# Second-order perturbation theory made rigorous with dressed annihilators: one N–F σ bond and two lone pairs of the molecule C=NF

The molecule CH₂FN (SMILES C=NF). It lies in the xy plane. Bond lengths in Å: N–F 1.39. We keep 6 electrons in 4 localized RHF/cc-pVDZ orbitals, and freeze the other 18. Filled in the mean field: 1 = σ(N–F), 2 = pz(F), 3 = p(F). Empty: 4 = σ*(N–F).

H = Σ h_pq E_pq + ½ Σ (pq|rs) (E_pq E_rs − δ_qr E_ps), where E_pq = a†_p↑ a_q↑ + a†_p↓ a_q↓. It is defined by these rounded integrals, in units of 10 millihartree, with h_pq = h_qp and (pq|rs) = (qp|rs) = (rs|pq). Any others are zero.
h11 = −456, h22 = −447, h33 = −450, h44 = −309, h13 = 1, h14 = 89, h34 = −2
(11|11) = 84, (11|22) = 70, (11|33) = 71, (11|44) = 72, (22|22) = 89, (22|33) = 81, (22|44) = 58, (33|33) = 91, (33|44) = 58, (44|44) = 72
(12|12) = 5, (13|13) = 5, (14|14) = 21, (23|23) = 4, (24|24) = 2, (34|34) = 2
(11|14) = −11, (22|14) = −21, (22|34) = 1, (33|14) = −21, (33|34) = 1, (44|14) = 1
(12|24) = −3, (13|34) = −3

Proved bounds are rounded outwards, and the gaps between them come from the printed numbers. Means, estimates and other approximate numbers below are rounded one at a time, so a list of them can miss its exact total in the last digit, and one that shows as zero may just be small.

The aim is to bound the lowest energy E of 6 electrons from below. The plan, which follows Hastings, is to square operators that annihilate the ground state to first order in the repulsion. Write E12 for E_pq with p = 1 and q = 2, n1 = E11, T12 = E12 + E21, a1 = a_1↑ and |A|² = A†A.

## Normal order about the mean field

The mean-field determinant Φ = |2220⟩ has the energy −1582, which is worked out below. Let i and j run over its filled orbitals and a and b over its empty ones, and count holes and excited electrons by x1 = 2 − n1, x2 = 2 − n2, x3 = 2 − n3 and x4 = n4. Then
H = −1582 + F + V + V† + W,
where V = ½ Σ (ia|jb) E_ai E_bj excites two electrons:
V = 10.5 E41² + E42² + E43²
W is the rest of the repulsion, written with operators X_pq (p ≤ q) that give zero on Φ: the de-excitations E_ia, the T_ij and T_ab, and δn_p, which is n_p less its value in Φ. It is Σ (pq|rs) X_pq† X_rs, with a factor ½ on each term in which neither X is a de-excitation. That leaves a one-electron operator F. It is the Fock operator, measured from Φ,
100 x1 + 65 x2 + 64 x3 + 42 x4 + T13 + T34
less the self-repulsion that W gives to a single hole or excited electron, which is ½ Σ_k (ik|kj) or ½ Σ_c (ac|cb), summed over the orbitals on its own side:
F = 53 x1 + 16 x2 + 14 x3 + 6 x4 + T13 + T34

## A trial state

H is small enough to diagonalize numerically, so we use the ground state and its energy to choose a short trial state, allowing up to seven configurations and 26 determinants in all. For an upper bound, mix these configurations, where |22↑↓⟩ means a†_1↑ a†_1↓ a†_2↑ a†_2↓ a†_3↑ a†_4↓ acting on the vacuum, and so on:
φ1 = |2220⟩
φ2 = |0222⟩
φ3 = |22↑↓⟩ − |22↓↑⟩
φ4 = |↑22↓⟩ − |↓22↑⟩
The determinant |2220⟩ has the energy −2·456 − 2·447 − 2·450 + 84 + 89 + 91 + 4·70 + 4·71 + 4·81 − 2·5 − 2·5 − 2·4 = −1582. By the Slater–Condon rules, the lower triangle of ⟨φi|H + 1582|φj⟩ is
φ1: 0
φ2: 21, 194
φ3: 2, 0, 104
φ4: 0, 24, −2, 224
Take ψ = 100 φ1 − 11 φ2 − 2 φ3 + φ4. Then ⟨ψ|H + 1582|ψ⟩ = −23406 and ⟨ψ|ψ⟩ = 10131, so E ≤ −1582 − 23406/10131 ≤ −1584.31.

For comparison, second-order perturbation theory lowers the energy by Σ (ia|jb)(2 (ia|jb) − (ib|ja))/(ε_a + ε_b − ε_i − ε_j). With the diagonal of the Fock matrix as ε, and one term for each set of orbitals, that is 441/284 + 4/214 + 4/212 ≈ 1.59. It is an estimate, and not a bound in either direction.

## Dropping the rest of the repulsion

W gives zero on Φ, so dropping it costs nothing at first order. But it has to be nonnegative, and the factor ½, or the rounding of the integrals, can spoil that. Here T12² has the coefficient 2.5, |E24|² has 2 and each of their cross terms −3, whose square is more than the product. Add a little of some |X|², and pay for that out of F, using |E_ia|² ≤ x_i + x_a, δn_p² ≤ 2 x_p, and T_pq² ≤ 2 x_p + 2 x_q for two filled or two empty orbitals. Where W has some to spare, it can give to F instead, because an integer q has q² ≥ ±q. We tune these amounts numerically for the best bound, together with the weights of the squares in the next section.

Since the δn add up to zero, δn4 can be eliminated, and an exact Cholesky factorization of the coefficients then shows that
W + 5.6 δn4² + 0.8 T12² + 0.3 T13² + 0.6|E14|² + 0.9|E24|² + 2|E34|² − 4.5 δn1² − 3.2 δn2² − 5.1 δn3² ≥ 0.
The terms after W are at most −1.7 x1 − 0.7 x2 − 2.5 x3 + 14.7 x4, which comes out of F.

## Dressing the annihilators

To first order the ground state is (1 − ½ Σ t_iajb E_ai E_bj) Φ, for some amplitudes t. To that order it is annihilated by a_a + θ_a and by a_i† + θ_i, where
θ_a = Σ t_iajb a_i E_bj (summed over i, j, b) and θ_i = −Σ t_iajb a_a† E_bj (summed over a, j, b).
Square each of these with a weight w_p, and add its partner w_p |θ_p†|², and the same for spin down. The squares contain w_p x_p, which comes out of F. Their cross terms add up to exactly V + V† if
t_iajb = (ia|jb)/(w_i + w_a + w_j + w_b).
What remains is the anticommutator w_p (θ†θ + θθ†), in which the partner has cancelled the terms with six fermion operators. To bound it, expand θ = Σ c_m m, where each m is a different product of three operators that create holes or excited electrons. Each m†m + mm† is at most 1. If m and m′ have no factor in common, m† anticommutes with m′. If they share one or two factors, their cross terms are at most ½ |c c′| or |c c′| times the number of holes and excited electrons in the spin orbitals that they don't share.

The constants add up to the second-order formula with w_a in place of ε_a and −w_i in place of ε_i, so the weights should be as large as F allows. Its coefficients of x, after paying for W, are (54.7, 16.7, 16.5, −8.7). There are as many holes as excited electrons, so a chemical potential can move any amount from one side to the other. Only the sums w_i + w_a matter, and the tightest limit is about w3 + w4 ≤ 7.8. It can be worth exceeding a limit, but then the leftover one-electron operator goes negative, and that is paid for below. To avoid that, some must also be kept back for the cross terms, and a term b T_pq between two filled or two empty orbitals needs the amounts kept back from them to have a product of about b² or more. We alternate between tuning and adjusting what is kept back for the cross terms, and stop after three adjustments. Tuning the weights numerically, together with the changes to W, gives
w1 = 43, w2 = 6.3, w3 = 1.8, w4 = 1.8
The second-order formula then gives 441/89.6 + 4/16.2 + 4/7.2 ≈ 5.72.
With Σ for the sum over the two spins, and rounding up,
θ1 = −(21/89.6) a4†E41
43 Σ (θ1†θ1 + θ1θ1†) ≤ 4.73
θ2 = −(2/16.2) a4†E42
6.3 Σ (θ2†θ2 + θ2θ2†) ≤ 0.2
θ3 = −(2/7.2) a4†E43
1.8 Σ (θ3†θ3 + θ3θ3†) ≤ 0.28
θ4 = (21/89.6) a1E41 + (2/16.2) a2E42 + (2/7.2) a3E43
1.8 Σ (θ4†θ4 + θ4θ4†) ≤ 0.54 + 0.17 x1 + 0.12 x2 + 0.18 x3

Subtracting all this leaves the one-electron operator
11.53 x1 + 10.28 x2 + 14.52 x3 − 10.5 x4 + T13 + T34
It is zero in Φ. Filling the lowest eigenvectors of its matrix, with their eigenvalues bounded in exact arithmetic, shows that it is never below −0.57. Hence
E ≥ −1582 − 4.73 − 0.2 − 0.28 − 0.54 − 0.57 = −1588.32

The lower bound is at most 4.01 below the upper bound. Evaluating each nonnegative part in ψ shows where that slack lies.

| part | slack |
| --- | --- |
| the squares of the dressed operators | 2.17 |
| their partners | 0.06 |
| the bounds on the anticommutators | 0.04 |
| the dropped W, and the bounds on the terms added to it | 1.21 |
| the leftover one-electron operator | 0.52 |
| rounding of the total and of the rows above | 0.01 |

We also tried keeping parts of |E14|² and |E34|² back from W and dressing them too, but tuning showed that little or nothing is worth keeping, so we stay with the simpler proof. For such a try we roughly estimate each de-excitation's gain, and take up to four, in the order of their orbitals, from those whose estimates are over 8% of the largest.

## Result

So −1588.32 ≤ E ≤ −1584.31 is proved for this Hamiltonian. The window is 4.01 wide (about 40 millihartree), against the 2.31 by which the upper bound lies below the mean-field determinant. Diagonalizing in floating point gives E ≈ −1584.34, which isn't part of the proof.

# The same method for one N–N σ bond and two lone pairs of hydrazine with its H3–N1–N2–H5 dihedral at 90°

Hydrazine (H₄N₂, SMILES NN, with its heavy atoms numbered from the left), turned about its N1–N2 bond so that the dihedral H3–N1–N2–H5 is 90° (from 81°). Bond lengths in Å: N1–N2 1.43. We keep 6 electrons in 4 delocalized RHF/cc-pVDZ orbitals, named by their main parts, and freeze the other 12. Filled in the mean field: 1 = σ(N1–N2), 2 = sp(N1) − sp(N2), 3 = σ(N1–N2) − sp(N1) − sp(N2). Empty: 4 = σ*(N1–N2).

H = Σ h_pq E_pq + ½ Σ (pq|rs) (E_pq E_rs − δ_qr E_ps), where E_pq = a†_p↑ a_q↑ + a†_p↓ a_q↓. It is defined by these rounded integrals, in units of 5 millihartree, with h_pq = h_qp and (pq|rs) = (qp|rs) = (rs|pq). Any others are zero.
h11 = −719, h22 = −558, h33 = −544, h44 = −532, h13 = −14, h24 = −32
(11|11) = 149, (11|22) = 105, (11|33) = 103, (11|44) = 138, (22|22) = 104, (22|33) = 99, (22|44) = 105, (33|33) = 99, (33|44) = 106, (44|44) = 140
(12|12) = 12, (13|13) = 8, (14|14) = 33, (23|23) = 37, (24|24) = 7, (34|34) = 11
(11|13) = 7, (11|24) = 13, (22|13) = −4, (22|24) = 5, (33|13) = 1, (33|24) = 2, (44|13) = 8, (44|24) = 7
(12|14) = 13, (12|23) = −15, (13|24) = −3, (14|23) = −22, (14|34) = 11, (23|34) = −11

The aim is to bound the lowest energy E of 6 electrons from below.

## Normal order about the mean field

The mean-field determinant Φ = |2220⟩ has the energy −2176, which is worked out below. Let i and j run over its filled orbitals and a and b over its empty ones, and count holes and excited electrons by x1 = 2 − n1, x2 = 2 − n2, x3 = 2 − n3 and x4 = n4. Then
H = −2176 + F + V + V† + W,
where V = ½ Σ (ia|jb) E_ai E_bj excites two electrons:
V = 16.5 E41² + 11 E41E43 + 3.5 E42² + 5.5 E43²
W is the rest of the repulsion, written with operators X_pq (p ≤ q) that give zero on Φ: the de-excitations E_ia, the T_ij and T_ab, and δn_p, which is n_p less its value in Φ. That leaves a one-electron operator F. It is the Fock operator, measured from Φ,
174 x1 + 95 x2 + 86 x3 + 115 x4 + T13 + T24
less the self-repulsion that W gives to a single hole or excited electron, which is ½ Σ_k (ik|kj) or ½ Σ_c (ac|cb), summed over the orbitals on its own side:
F = 89.5 x1 + 18.5 x2 + 14 x3 + 45 x4 − 2.5 T13 + T24

## A trial state

H is small enough to diagonalize numerically, so we use the ground state and its energy to choose a short trial state, allowing up to seven configurations and 26 determinants in all. For an upper bound, mix these configurations, where |↑2↓2⟩ means a†_1↑ a†_2↑ a†_2↓ a†_3↓ a†_4↑ a†_4↓ acting on the vacuum, and so on:
φ1 = |2220⟩
φ2 = |0222⟩
φ3 = |↑2↓2⟩ − |↓2↑2⟩
φ4 = |2202⟩
φ5 = |2022⟩
The determinant |2220⟩ has the energy −2·719 − 2·558 − 2·544 + 149 + 104 + 99 + 4·105 + 4·103 + 4·99 − 2·12 − 2·8 − 2·37 = −2176. By the Slater–Condon rules, the lower triangle of ⟨φi|H + 2176|φj⟩ is
φ1: 0
φ2: 33, 381
φ3: −22, −2, 594
φ4: 11, 8, 10, 239
φ5: 7, 12, 30, 37, 258
Take ψ = 50 φ1 − 4 φ2 + 2 φ3 − 2 φ4 − φ5. Then ⟨ψ|H + 2176|ψ⟩ = −10610 and ⟨ψ|ψ⟩ = 2529, so E ≤ −2176 − 10610/2529 ≤ −2180.19.

For comparison, second-order perturbation theory lowers the energy by Σ (ia|jb)(2 (ia|jb) − (ib|ja))/(ε_a + ε_b − ε_i − ε_j). With the diagonal of the Fock matrix as ε, and one term for each set of orbitals, that is 1089/578 + 242/490 + 49/420 + 121/402 ≈ 2.80.

## Dropping the rest of the repulsion

W gives zero on Φ, so dropping it costs nothing at first order. But it has to be nonnegative, and the factor ½, or the rounding of the integrals, can spoil that. Add a little of some |X|², and pay for that out of F, using |E_ia|² ≤ x_i + x_a, δn_p² ≤ 2 x_p, and T_pq² ≤ 2 x_p + 2 x_q for two filled or two empty orbitals. Where W has some to spare, it can give to F instead, because an integer q has q² ≥ ±q.

Since the δn add up to zero, δn4 can be eliminated, and an exact Cholesky factorization of the coefficients then shows that
W + 1.9 δn1² + 2.2 T12² + 0.6 T13² + 3.1|E24|² − 4.2 δn4² ≥ 0.
The terms after W are at most 9.4 x1 + 7.5 x2 + 1.2 x3 − 1.1 x4, which comes out of F.

## Dressing the annihilators

The constants add up to the second-order formula with w_a in place of ε_a and −w_i in place of ε_i, so the weights should be as large as F allows. Its coefficients of x, after paying for W, are (80.1, 11, 12.8, 46.1). Only the sums w_i + w_a matter, and the tightest limit is about w2 + w4 ≤ 57.1. It can be worth exceeding a limit, but then the leftover one-electron operator goes negative, and that is paid for below. Tuning the weights numerically, together with the changes to W, gives
w1 = 99, w2 = 22, w3 = 31, w4 = 22
The second-order formula then gives 1089/242 + 242/174 + 49/88 + 121/106 ≈ 7.59.
With Σ for the sum over the two spins, and rounding up,
θ1 = −(33/242) a4†E41 − (11/174) a4†E43
99 Σ (θ1†θ1 + θ1θ1†) ≤ 4.48 + 0.86 x1 + 0.86 x3
θ2 = −(7/88) a4†E42
22 Σ (θ2†θ2 + θ2θ2†) ≤ 0.28
θ3 = −(11/174) a4†E41 − (11/106) a4†E43
31 Σ (θ3†θ3 + θ3θ3†) ≤ 0.92 + 0.21 x1 + 0.21 x3
θ4 = (33/242) a1E41 + (11/174) a1E43 + (7/88) a2E42 + (11/174) a3E41 + (11/106) a3E43
22 Σ (θ4†θ4 + θ4θ4†) ≤ 1.93 + 1.42 x1 + 0.65 x2 + 1.36 x3

Subtracting all this leaves the one-electron operator
−21.39 x1 − 11.65 x2 − 20.63 x3 + 24.1 x4 − 2.5 T13 + T24
It is zero in Φ. Filling the lowest eigenvectors of its matrix, with their eigenvalues bounded in exact arithmetic, shows that it is never below −0.16. Hence
E ≥ −2176 − 4.48 − 0.28 − 0.92 − 1.93 − 0.16 = −2183.77

The lower bound is at most 3.58 below the upper bound.

| part | slack |
| --- | --- |
| the squares of the dressed operators | 1.68 |
| their partners | 0.08 |
| the bounds on the anticommutators | 0.09 |
| the dropped W, and the bounds on the terms added to it | 1.45 |
| the leftover one-electron operator | 0.28 |

We also tried keeping parts of |E14|² and |E34|² back from W and dressing them too, but that didn't raise the bound, so we stay with the simpler proof.

## Result

So −2183.77 ≤ E ≤ −2180.19 is proved for this Hamiltonian. The window is 3.58 wide (about 18 millihartree), against the 4.19 by which the upper bound lies below the mean-field determinant. Diagonalizing in floating point gives E ≈ −2180.21, which isn't part of the proof.

# The same method for one N–H σ bond and one lone pair of silylamine with its N–H4 bond stretched to 1.15 Å

Silylamine (H₅NSi, SMILES N[SiH3]), with its N–H4 bond stretched from 1.01 to 1.15 Å. We keep 4 electrons in 3 localized RHF/6-31G* orbitals, and freeze the other 22. Filled in the mean field: 1 = σ(N–H4), 2 = sp(N). Empty: 3 = σ*(N–H4).

H = Σ h_pq E_pq + ½ Σ (pq|rs) (E_pq E_rs − δ_qr E_ps), where E_pq = a†_p↑ a_q↑ + a†_p↓ a_q↓. It is defined by these rounded integrals, in millihartree, with h_pq = h_qp and (pq|rs) = (qp|rs) = (rs|pq). Any others are zero.
h11 = −2349, h22 = −2054, h33 = −1564, h12 = −113, h13 = −287, h23 = −43
(11|11) = 685, (11|22) = 500, (11|33) = 638, (22|22) = 646, (22|33) = 481, (33|33) = 648
(12|12) = 34, (13|13) = 172, (23|23) = 24
(11|12) = 19, (11|13) = 42, (11|23) = 20, (22|12) = 26, (22|13) = 135, (22|23) = 10, (33|12) = 14, (33|13) = 7, (33|23) = 17
(12|13) = 7, (12|23) = 24, (13|23) = −2

The aim is to bound the lowest energy E of 4 electrons from below.

## Normal order about the mean field

The mean-field determinant Φ = |220⟩ has the energy −5543, which is worked out below. Let i and j run over its filled orbitals and a and b over its empty ones, and count holes and excited electrons by x1 = 2 − n1, x2 = 2 − n2 and x3 = n3. Then
H = −5543 + F + V + V† + W,
where V = ½ Σ (ia|jb) E_ai E_bj excites two electrons:
V = 86 E31² − 2 E31E32 + 12 E32²
W is the rest of the repulsion, written with operators X_pq (p ≤ q) that give zero on Φ: the de-excitations E_ia, the T_ij and T_ab, and δn_p, which is n_p less its value in Φ. That leaves a one-electron operator F. It is the Fock operator, measured from Φ,
698 x1 + 442 x2 + 478 x3 − 68 T12 + T13
less the self-repulsion that W gives to a single hole or excited electron, which is ½ Σ_k (ik|kj) or ½ Σ_c (ac|cb), summed over the orbitals on its own side:
F = 338.5 x1 + 102 x2 + 154 x3 − 45.5 T12 + T13

## A trial state

H is small enough to diagonalize numerically, so we use the ground state and its energy to choose a short trial state, allowing up to seven configurations and 26 determinants in all. For an upper bound, mix these configurations, where |220⟩ means a†_1↑ a†_1↓ a†_2↑ a†_2↓ acting on the vacuum, and so on:
φ1 = |220⟩
φ2 = |022⟩
φ3 = |202⟩
The determinant |220⟩ has the energy −2·2349 − 2·2054 + 685 + 646 + 4·500 − 2·34 = −5543. By the Slater–Condon rules, the lower triangle of ⟨φi|H + 5543|φj⟩ is
φ1: 0
φ2: 172, 1477
φ3: 24, 34, 1258
Take ψ = 50 φ1 − 6 φ2 − φ3. Then ⟨ψ|H + 5543|ψ⟩ = −50762 and ⟨ψ|ψ⟩ = 2537, so E ≤ −5543 − 50762/2537 ≤ −5563.0.

For comparison, second-order perturbation theory lowers the energy by Σ (ia|jb)(2 (ia|jb) − (ib|ja))/(ε_a + ε_b − ε_i − ε_j). With the diagonal of the Fock matrix as ε, and one term for each set of orbitals, that is 29584/2352 + 8/2096 + 576/1840 ≈ 12.9.

## Dropping the rest of the repulsion

W gives zero on Φ, so dropping it costs nothing at first order. But it has to be nonnegative, and the factor ½, or the rounding of the integrals, can spoil that. Here T12² has the coefficient 17, |E23|² has 24 and each of their cross terms 24, whose square is more than the product. Add a little of some |X|², and pay for that out of F, using |E_ia|² ≤ x_i + x_a, δn_p² ≤ 2 x_p, and T_pq² ≤ 2 x_p + 2 x_q for two filled or two empty orbitals. Where W has some to spare, it can give to F instead, because an integer q has q² ≥ ±q.

Since the δn add up to zero, δn3 can be eliminated, and an exact Cholesky factorization of the coefficients then shows that
W + 2 T12² + 9|E23|² − 17 δn1² − 16 δn2² − 16(δn1 + δn3)² ≥ 0.
Use (δn1 + δn3)² ≥ −x1 + x3. The terms after W are at most 3 x1 − 3 x2 − 7 x3, which comes out of F.

## Dressing the annihilators

The constants add up to the second-order formula with w_a in place of ε_a and −w_i in place of ε_i, so the weights should be as large as F allows. Its coefficients of x, after paying for W, are (335.5, 105, 161). Only the sums w_i + w_a matter, and the tightest limit is about w2 + w3 ≤ 266. It can be worth exceeding a limit, but then the leftover one-electron operator goes negative, and that is paid for below. Tuning the weights numerically, together with the changes to W, gives
w1 = 391, w2 = 78, w3 = 78
The second-order formula then gives 29584/938 + 8/625 + 576/312 ≈ 33.4.
With Σ for the sum over the two spins, and rounding up,
θ1 = −(172/938) a3†E31 + (2/625) a3†E32
391 Σ (θ1†θ1 + θ1θ1†) ≤ 26.4 + 0.3 x1 + 0.3 x2
θ2 = (2/625) a3†E31 − (24/312) a3†E32
78 Σ (θ2†θ2 + θ2θ2†) ≤ 1 + 0.1 x1 + 0.1 x2
θ3 = (172/938) a1E31 − (2/625) a1E32 − (2/625) a2E31 + (24/312) a2E32
78 Σ (θ3†θ3 + θ3θ3†) ≤ 6.2 + 1.3 x1 + 1.3 x2

Subtracting all this leaves the one-electron operator
−57.2 x1 + 25.3 x2 + 83 x3 − 45.5 T12 + T13
It is zero in Φ. Filling the lowest eigenvectors of its matrix, with their eigenvalues bounded in exact arithmetic, shows that it is never below −0.3. Hence
E ≥ −5543 − 26.4 − 1 − 6.2 − 0.3 = −5576.9

The lower bound is at most 13.9 below the upper bound.

| part | slack |
| --- | --- |
| the squares of the dressed operators | 4.7 |
| their partners | 0.5 |
| the bounds on the anticommutators | 0.3 |
| the dropped W, and the bounds on the terms added to it | 7.3 |
| the leftover one-electron operator | 1.1 |

## Dressing the de-excitations too

The squares would vanish on the ground state, to first order, if their amplitudes were right. But moving the pair from 1 to 3 has t ≈ 0.18, against 0.12 in ψ, because its denominator is too small. The dropped W contains (ia|ia) |E_ia|², which repels the state in which both electrons have moved from i to a. So keep a part k |E_ia|² back from W, and dress it as well. Between the occupations (2, 0) and (0, 2) of i and a, |E_ia|² + t (E_ai² + E_ia²) + 2t² is at least the square 2 (t, 1)ᵀ(t, 1), and elsewhere it is nonnegative. That adds 2k to the denominator D = 2 w_i + 2 w_a of this one amplitude. If all of K = (ia|ia) could be kept, the gain would be K²/D − K²/(D + 2K).

| i → a | K | D | estimated gain |
| --- | --- | --- | --- |
| 1 → 3 | 172 | 938 | 8.5 |
| 2 → 3 | 24 | 312 | 0.2 |

But the more is kept, the more it costs to keep the rest of W nonnegative. In this step we consider only the de-excitations whose estimated gains are over 8% of the largest, and at most the first four of those. Try it for 1 → 3. Tuning everything again gives k = 50 for 1 → 3.

Since the δn add up to zero, δn3 can be eliminated, and an exact Cholesky factorization of the coefficients then shows that
W − 50|E13|² + 3 T12² + 8|E23|² − δn1² ≥ 0.
Apart from those kept back, the terms after W are at most 5 x1 + 14 x2 + 8 x3, which comes out of F.

The weights from the same tuning are
w1 = 378, w2 = 70, w3 = 70
for which the second-order formula gives 29584/996 + 8/588 + 576/280 ≈ 31.8.
With the new denominators in the θ,
378 Σ (θ1†θ1 + θ1θ1†) ≤ 22.6 + 0.3 x1 + 0.3 x2
70 Σ (θ2†θ2 + θ2θ2†) ≤ 1.1 + 0.1 x1 + 0.1 x2
70 Σ (θ3†θ3 + θ3θ3†) ≤ 5.3 + 1.2 x1 + 1.2 x2
50 (|E13|² + (172/996)(E31² + E13²)) ≥ −3

Subtracting all this leaves the one-electron operator
−46.1 x1 + 16.4 x2 + 76 x3 − 45.5 T12 + T13
It is zero in Φ. Filling the lowest eigenvectors of its matrix, with their eigenvalues bounded in exact arithmetic, shows that it is never below −0.3. Hence
E ≥ −5543 − 22.6 − 1.1 − 5.3 − 3 − 0.3 = −5575.3

The lower bound is at most 12.3 below the upper bound.

| part | slack |
| --- | --- |
| the squares of the dressed operators | 3.7 |
| their partners | 0.4 |
| the bounds on the anticommutators | 0.3 |
| the dressed E13 | 0.3 |
| the dropped W, and the bounds on the terms added to it | 6.4 |
| the leftover one-electron operator | 1.2 |

## Result

So −5575.3 ≤ E ≤ −5563.0 is proved for this Hamiltonian. The window is 12.3 millihartree wide, against the 20 by which the upper bound lies below the mean-field determinant. Diagonalizing in floating point gives E ≈ −5563.3, which isn't part of the proof.

# The same method for one N–H σ bond and one lone pair of silylamine with its N–H4 bond stretched to 1.55 Å

Silylamine (H₅NSi, SMILES N[SiH3]), with its N–H4 bond stretched from 1.01 to 1.55 Å. We keep 4 electrons in 3 localized RHF/6-31G* orbitals, and freeze the other 22. Filled in the mean field: 1 = σ(N–H4), 2 = sp(N). Empty: 3 = σ*(N–H4).

H = Σ h_pq E_pq + ½ Σ (pq|rs) (E_pq E_rs − δ_qr E_ps), where E_pq = a†_p↑ a_q↑ + a†_p↓ a_q↓. It is defined by these rounded integrals, in millihartree, with h_pq = h_qp and (pq|rs) = (qp|rs) = (rs|pq). Any others are zero.
h11 = −1925, h22 = −2002, h33 = −1569, h12 = −92, h13 = −311, h23 = −46
(11|11) = 538, (11|22) = 450, (11|33) = 540, (22|22) = 668, (22|33) = 454, (33|33) = 585
(12|12) = 27, (13|13) = 176, (23|23) = 25
(11|12) = 21, (11|13) = 30, (11|23) = 18, (22|12) = 16, (22|13) = 153, (22|23) = 12, (33|12) = 18, (33|13) = 4, (33|23) = 17
(12|13) = 2, (12|23) = 24, (13|23) = 2

The aim is to bound the lowest energy E of 4 electrons from below.

## Normal order about the mean field

The mean-field determinant Φ = |220⟩ has the energy −4902, which is worked out below. Let i and j run over its filled orbitals and a and b over its empty ones, and count holes and excited electrons by x1 = 2 − n1, x2 = 2 − n2 and x3 = n3. Then
H = −4902 + F + V + V† + W,
where V = ½ Σ (ia|jb) E_ai E_bj excites two electrons:
V = 88 E31² + 2 E31E32 + 12.5 E32²
W is the rest of the repulsion, written with operators X_pq (p ≤ q) that give zero on Φ: the de-excitations E_ia, the T_ij and T_ab, and δn_p, which is n_p less its value in Φ. That leaves a one-electron operator F. It is the Fock operator, measured from Φ,
514 x1 + 461 x2 + 218 x3 − 55 T12 + T13
less the self-repulsion that W gives to a single hole or excited electron, which is ½ Σ_k (ik|kj) or ½ Σ_c (ac|cb), summed over the orbitals on its own side:
F = 231.5 x1 + 113.5 x2 − 74.5 x3 − 36.5 T12 + T13

## A trial state

H is small enough to diagonalize numerically, so we use the ground state and its energy to choose a short trial state, allowing up to seven configurations and 26 determinants in all. For an upper bound, mix these configurations, where |220⟩ means a†_1↑ a†_1↓ a†_2↑ a†_2↓ acting on the vacuum, and so on:
φ1 = |220⟩
φ2 = |022⟩
φ3 = |202⟩
The determinant |220⟩ has the energy −2·1925 − 2·2002 + 538 + 668 + 4·450 − 2·27 = −4902. By the Slater–Condon rules, the lower triangle of ⟨φi|H + 4902|φj⟩ is
φ1: 0
φ2: 176, 779
φ3: 25, 27, 845
Take ψ = 50 φ1 − 11 φ2 − φ3. Then ⟨ψ|H + 4902|ψ⟩ = −100402 and ⟨ψ|ψ⟩ = 2622, so E ≤ −4902 − 100402/2622 ≤ −4940.2.

For comparison, second-order perturbation theory lowers the energy by Σ (ia|jb)(2 (ia|jb) − (ib|ja))/(ε_a + ε_b − ε_i − ε_j). With the diagonal of the Fock matrix as ε, and one term for each set of orbitals, that is 30976/1464 + 8/1411 + 625/1358 ≈ 21.6.

## Dropping the rest of the repulsion

W gives zero on Φ, so dropping it costs nothing at first order. But it has to be nonnegative, and the factor ½, or the rounding of the integrals, can spoil that. Here T12² has the coefficient 13.5, |E23|² has 25 and each of their cross terms 24, whose square is more than the product. Add a little of some |X|², and pay for that out of F, using |E_ia|² ≤ x_i + x_a, δn_p² ≤ 2 x_p, and T_pq² ≤ 2 x_p + 2 x_q for two filled or two empty orbitals. Where W has some to spare, it can give to F instead, because an integer q has q² ≥ ±q.

Since the δn add up to zero, δn3 can be eliminated, and an exact Cholesky factorization of the coefficients then shows that
W + 7 T12² + 7|E23|² − 15 δn1² − 19 δn2² − 19(δn1 + δn3)² ≥ 0.
Use (δn1 + δn3)² ≥ −x1 + x3. The terms after W are at most 18 x1 + 2 x2 − 12 x3, which comes out of F.

## Dressing the annihilators

The constants add up to the second-order formula with w_a in place of ε_a and −w_i in place of ε_i, so the weights should be as large as F allows. Its coefficients of x, after paying for W, are (213.5, 111.5, −62.5). Only the sums w_i + w_a matter, and the tightest limit is about w2 + w3 ≤ 49. It can be worth exceeding a limit, but then the leftover one-electron operator goes negative, and that is paid for below. Tuning the weights numerically, together with the changes to W, gives
w1 = 113, w2 = 9, w3 = 9
The second-order formula then gives 30976/244 + 8/140 + 625/36 ≈ 144.4.
With Σ for the sum over the two spins, and rounding up,
θ1 = −(176/244) a3†E31 − (2/140) a3†E32
113 Σ (θ1†θ1 + θ1θ1†) ≤ 117.7 + 1.2 x1 + 1.2 x2
θ2 = −(2/140) a3†E31 − (25/36) a3†E32
9 Σ (θ2†θ2 + θ2θ2†) ≤ 8.7 + 0.1 x1 + 0.1 x2
θ3 = (176/244) a1E31 + (2/140) a1E32 + (2/140) a2E31 + (25/36) a2E32
9 Σ (θ3†θ3 + θ3θ3†) ≤ 18.1 + 4.9 x1 + 4.9 x2

Subtracting all this leaves the one-electron operator
94.3 x1 + 96.3 x2 − 71.5 x3 − 36.5 T12 + T13
It is zero in Φ. Filling the lowest eigenvectors of its matrix, with their eigenvalues bounded in exact arithmetic, shows that it is never below −25.6. Hence
E ≥ −4902 − 117.7 − 8.7 − 18.1 − 25.6 = −5072.1

The lower bound is at most 131.9 below the upper bound.

| part | slack |
| --- | --- |
| the squares of the dressed operators | 74.1 |
| their partners | 5.9 |
| the bounds on the anticommutators | 1.5 |
| the dropped W, and the bounds on the terms added to it | 22.5 |
| the leftover one-electron operator | 27.7 |
| rounding of the total and of the rows above | 0.2 |

We also tried keeping parts of |E13|² and |E23|² back from W and dressing them too, but that didn't raise the bound, so we stay with the simpler proof.

## Result

So −5072.1 ≤ E ≤ −4940.2 is proved for this Hamiltonian. The window is 131.9 millihartree wide, against the 38.2 by which the upper bound lies below the mean-field determinant. Diagonalizing in floating point gives E ≈ −4940.7, which isn't part of the proof.